A one-dimensional mixture of two Bose gases and two Fermi gases with contact repulsion

Spinless particles fill an infinite line, with ħ = 1, total density 1 and pair potentials λc δ(x − x′). We bound the ground-state energy per particle, E, at λ = 0.05, 0.1, 0.5 and 10.

Species | Density | Mass | c with A | c with B | c with C | c with D
A (boson) | 0.3 | 1 | 4 | 4 | 0 | 2
B (boson) | 0.1 | 1.25 | 4 | 2 | 2 | 2
C (fermion) | 0.1 | 2 | 0 | 2 | – | 1
D (fermion) | 0.5 | 5 | 2 | 2 | 1 | –

Bounds on E and e(γ) are rounded outwards (lower ones down, upper ones up). Gaps come from the printed numbers.

A Lieb–Liniger gas of density n, inverse mass μ and coupling g has the energy density μn³e(γ)/2, with γ = g/(μn). Here e rises from γ at weak coupling to π²/3, and is enclosed from its integral equation, at the unrounded γ. The lowest state of any symmetry is bosonic, so this is a lower bound for any set of species that share μ and g. Split H into such pieces, where the μ's of those that hold a species add to at most its 1/mass, and the g's of those that hold a pair to at most its λc. The pieces' energies add to a lower bound. Like fermions never meet, so their coupling counts as ∞.

λ | Piece | n | μ | g | γ | e(γ) ≥ | Energy
0.05 | ABD | 0.9 | 0.036 | 0.1 | 3.09 | 1.374 | 0.01803
0.05 | CD | 0.6 | 0.006 | 0.05 | 13.9 | 2.526 | 0.00164
0.05 | A | 0.3 | 0.964 | 0.1 | 0.346 | 0.2671 | 0.00348
0.05 | C | 0.1 | 0.494 | ∞ | ∞ | 3.289 | 0.00081
0.05 | D | 0.5 | 0.158 | ∞ | ∞ | 3.289 | 0.03248
So E ≥ 0.0564. Unused coupling: AB 0.1, BC 0.1.
0.1 | ABD | 0.9 | 0.073 | 0.2 | 3.04 | 1.363 | 0.03627
0.1 | CD | 0.6 | 0.012 | 0.1 | 13.9 | 2.526 | 0.00327
0.1 | A | 0.3 | 0.927 | 0.2 | 0.719 | 0.4933 | 0.00617
0.1 | C | 0.1 | 0.488 | ∞ | ∞ | 3.289 | 0.00080
0.1 | D | 0.5 | 0.115 | ∞ | ∞ | 3.289 | 0.02364
So E ≥ 0.0701. Unused coupling: AB 0.2, BC 0.2.
0.5 | ABD | 0.9 | 0.2 | 1 | 5.56 | 1.855 | 0.1352
0.5 | A | 0.3 | 0.8 | 1 | 4.17 | 1.618 | 0.0175
0.5 | C | 0.1 | 0.5 | ∞ | ∞ | 3.289 | 0.0008
So E ≥ 0.153. Unused coupling: AB 1, BC 1, CD 0.5.
10 | ABD | 0.9 | 0.2 | 13 | 72.2 | 3.115 | 0.2271
10 | AB | 0.4 | 0.6 | 7 | 29.2 | 2.883 | 0.0554
10 | A | 0.3 | 0.2 | 20 | 333 | 3.250 | 0.0088
10 | C | 0.1 | 0.5 | ∞ | ∞ | 3.289 | 0.0008
So E ≥ 0.292. Unused coupling: AB 20, AD 7, BC 20, BD 7, CD 10.

From above, a group of species shares one Lieb–Liniger wavefunction, with μ averaged over its particles and g over its pairs. Groups that overlap are independent, and add the mean field λc n n′ for each two of their species. Separate domains divide the line; n is then the density inside one, and its energy is weighted by its share.

λ | Group | Domain (share) | n | μ | g | γ | e(γ) ≤ | Energy
0.05 | AB | 1 (1) | 0.4 | 0.95 | 0.19375 | 0.510 | 0.3721 | 0.01131
0.05 | C | 1 (1) | 0.1 | 0.5 | ∞ | ∞ | 3.290 | 0.00082
0.05 | D | 1 (1) | 0.5 | 0.2 | ∞ | ∞ | 3.290 | 0.04113
Mean field adds 0.02350, so E ≤ 0.0768.
0.1 | AB | 1 (1) | 0.4 | 0.95 | 0.3875 | 1.02 | 0.6489 | 0.01973
0.1 | C | 1 (1) | 0.1 | 0.5 | ∞ | ∞ | 3.290 | 0.00082
0.1 | D | 1 (1) | 0.5 | 0.2 | ∞ | ∞ | 3.290 | 0.04113
Mean field adds 0.04700, so E ≤ 0.1087.
0.5 | A | 1 (0.36) | 5/6 | 1 | 2 | 2.40 | 1.182 | 0.1231
0.5 | C | 1 (0.36) | 5/18 | 0.5 | ∞ | ∞ | 3.290 | 0.0063
0.5 | B | 2 (0.09) | 10/9 | 0.8 | 1 | 1.13 | 0.6990 | 0.0345
0.5 | D | 3 (0.55) | 10/11 | 0.2 | ∞ | ∞ | 3.290 | 0.1360
So E ≤ 0.300.
10 | A | 1 (0.43) | 30/43 | 1 | 40 | 57.3 | 3.073 | 0.2244
10 | C | 1 (0.43) | 10/43 | 0.5 | ∞ | ∞ | 3.290 | 0.0044
10 | B | 2 (0.13) | 10/13 | 0.8 | 20 | 32.5 | 2.921 | 0.0691
10 | D | 3 (0.44) | 25/22 | 0.2 | ∞ | ∞ | 3.290 | 0.2124
So E ≤ 0.511.

Method | λ = 0.05 | λ = 0.1 | λ = 0.5 | λ = 10
E ≥, pieces of one species (0.03 s per λ) | 0.0485 | 0.0531 | 0.069 | 0.086
E ≥, pieces of up to two species (0.08 s) | 0.0548 | 0.0665 | 0.136 | 0.243
E ≥, pieces of up to three species (0.1 s) | 0.0564 | 0.0701 | 0.153 | 0.292
E ≥, pieces of up to four species (0.1 s) | 0.0564 | 0.0701 | 0.153 | 0.292
E ≤, all independent | 0.0781 | 0.1122 | 0.365 | 5.987
E ≤, one group | 0.8719 | 0.8719 | 0.872 | 0.872
E ≤, all apart | 0.1923 | 0.2393 | 0.418 | 0.704
E ≤, best grouping | 0.0768 | 0.1087 | 0.300 | 0.511
best gap/upper bound | 27% | 36% | 49% | 43%